Is there a gap in a qubit chain with the moves 010 ↔ 100 and 101 ↔ 110?

Each site of an infinite chain has the states |0⟩, |1⟩, and H = Σhᵢ, where hᵢ acts on 3 consecutive sites as P₁ + 2P₂ + 2P₃, with orthogonal projectors on
P₁: |010⟩ − 2|100⟩
P₂: 2|101⟩ − |110⟩
P₃: the span of |001⟩, |011⟩, |111⟩
Bound Δ, the infimum of the positive spectrum over all finite defects and domain walls between zero-energy states.

All bounds are rounded outwards (lower ones down, upper ones up). The percentage width comes from the printed bounds, as does the percentage after “at least”, which is rounded down.

The moves conserve the count N(1). Up to period 3, the repeating pattern on which no term acts is 0.

Upper bounds. H maps a finite defect in such patterns only to other shapes and positions of it, and any positive level among these is at least Δ (z is the Bloch phase per step, tried at ±1). A search of hundreds of defects for low levels gave this example:
- …000 1 000… only hops, in steps of 1. On it 5H = 15 − 2z − 2z⁻¹. At z = 1 this is 11/5.

On 4 sites, h₁+h₂ splits the strings on which it acts into connected classes:
0001: 2
0010 0100 1000: [[11,−2,0], [−2,5,−2], [0,−2,4]]/5, characteristic polynomial 25x³ − 100x² + 111x − 32, eigenvalues 0.451, 1.22, 2.33
0011 (and 2 more with this spectrum): 4
0101 0110 1001: [[9,−4,−2], [−4,12,0], [−2,0,14]]/5, characteristic polynomial 25x³ − 175x² + 382x − 248, eigenvalues 1.18, 2.68, 3.14
1010 1100: [[9,−6], [−6,6]]/5, characteristic polynomial 25x² − 75x + 18, eigenvalues (15 − 3√17)/10, (15 + 3√17)/10
1011 1101 1110: [[18,−4,0], [−4,10,−4], [0,−4,12]]/5, eigenvalues 6/5, 14/5, 4

On 5 sites, h₁+h₂+h₃ has these classes:
00001: 2
00010 00100 01000 10000: [[11,−2,0,0], [−2,15,−2,0], [0,−2,5,−2], [0,0,−2,4]]/5, characteristic polynomial 25x⁴ − 175x³ + 407x² − 361x + 96, eigenvalues 0.462, 1.25, 2.06, 3.23
00011: 4
00101 00110 01001 10001: [[19,−4,−2,0], [−4,22,0,0], [−2,0,15,−2], [0,0,−2,14]]/5, characteristic polynomial 125x⁴ − 1750x³ + 8965x² − 19960x + 16316, eigenvalues 2.42, 3.05, 3.54, 4.98
00111 (and 2 more with this spectrum): 6
01010 01100 10010 10100 11000: [[10,−6,−2,0,0], [−6,16,0,0,0], [−2,0,15,−2,0], [0,0,−2,13,−6], [0,0,0,−6,6]]/5, eigenvalues 0.493, 1.19, 2.80, 3.51, …
01011 01101 01110 10011: [[19,−4,0,−2], [−4,20,−4,0], [0,−4,22,0], [−2,0,0,24]]/5, characteristic polynomial (x − 4)(25x³ − 325x² + 1366x − 1832), eigenvalues 2.85, 4, 4.87, 5.28
10101 10110 11001 11010 11100: [[17,−4,−6,0,0], [−4,20,0,−4,0], [−6,0,16,0,0], [0,−4,0,11,−6], [0,0,0,−6,16]]/5, eigenvalues 1.21, 1.98, 3.57, 4.19, …
10111 11011 11101 11110: [[28,−4,0,0], [−4,20,−4,0], [0,−4,20,−4], [0,0,−4,22]]/5, characteristic polynomial (x − 4)(x − 6)(25x² − 200x + 368), eigenvalues (20 − 4√2)/5, 4, (20 + 4√2)/5, 6

A short certificate, checked exactly, is M = 0.05{h₁,h₂} + 0.95{h₂,h₃} + {h₁,h₃} + ΣᵢΣ_P aᵢ(P) g(P) Pᵢ ≥ 0, where h = Σg(P) P:
projector | g | a₁, a₂, a₃ | g − Σa
P₁ | 1 | 0.01, 2.2, −2.45 | 1.24
P₂ | 2 | 3.2, 0.25, −2.69 | 1.24
P₃ | 2 | 0.2, −0.02, 0.58 | 1.24
The anticommutators have total weight 1 at each distance up to 2, as in H², and farther terms commute and have products ≥ 0. So the translates of M add up to at most H² − 1.24H, and Δ ≥ 1.24.

Lower bounds. Let εₘ be the least nonzero level of m consecutive terms with open ends. Terms more than 2 apart commute, so their products are ≥ 0, and ‖h‖ ≤ 2. Squaring the block and adding its translates, as Knabe did, then gives Δ ≥ (mεₘ − 2² × 2)/(m − 2), which no length below makes positive. More flexibly, a semidefinite program makes Σᵢⱼhᵢhⱼ/(m − |i − j|) − γΣhᵢ/m + Y⊗1 − 1⊗Y ≥ 0 on the block, where Y acts on the excited states of m − 1 terms, within each class of strings that they connect. Over all translates Y cancels and only distant products are missing, so H² ≥ γH and Δ ≥ γ.
m | largest matrix | εₘ ≥ | in the class of | unknowns in Y | γ | seconds
3 | 5 | 0.4616 | 00010 | 25 | 2.19999 | 0.06
4 | 9 | 0.4619 | 000010 | – | not run | 0.02
5 | 14 | 0.4619 | 0000010 | – | not run | 0.02
6 | 28 | 0.4619 | 00000010 | – | not run | 0.03
7 | 48 | 0.4619 | 000000010 | – | not run | 0.06
8 | 90 | 0.4619 | 0000000010 | – | not run | 0.1
9 | 165 | 0.4619 | 00000000010 | – | not run | 0.2

What mattered at m = 3. Each version of that inequality is limited by a worst block state (uncertified), whose products at distance 0, 1, … add up to about the best γ, in units of its energy. With Y = 0 it has 40, 59, 1% of its energy on successive terms, whereas Y forces equal shares.
version | % of its energy in the leading parts of h | products by distance | γ
Y = 0 | P₁: 97, P₃: 3 | 1.035, −0.896, 0.108 | 0.246
full | P₃: 91, P₁: 9 | 1.909, −0.436, 0.727 | 2.19999

So 2.19999 ≤ Δ ≤ 11/5, a width of under 0.001% of the upper bound. The level ε₉ ≤ 0.4620, with 38, 60, 2, ≈0, ≈0, ≈0, ≈0, ≈0, ≈0% of its energy on successive terms, lies at least 78% below Δ: the ends put it inside the bulk gap.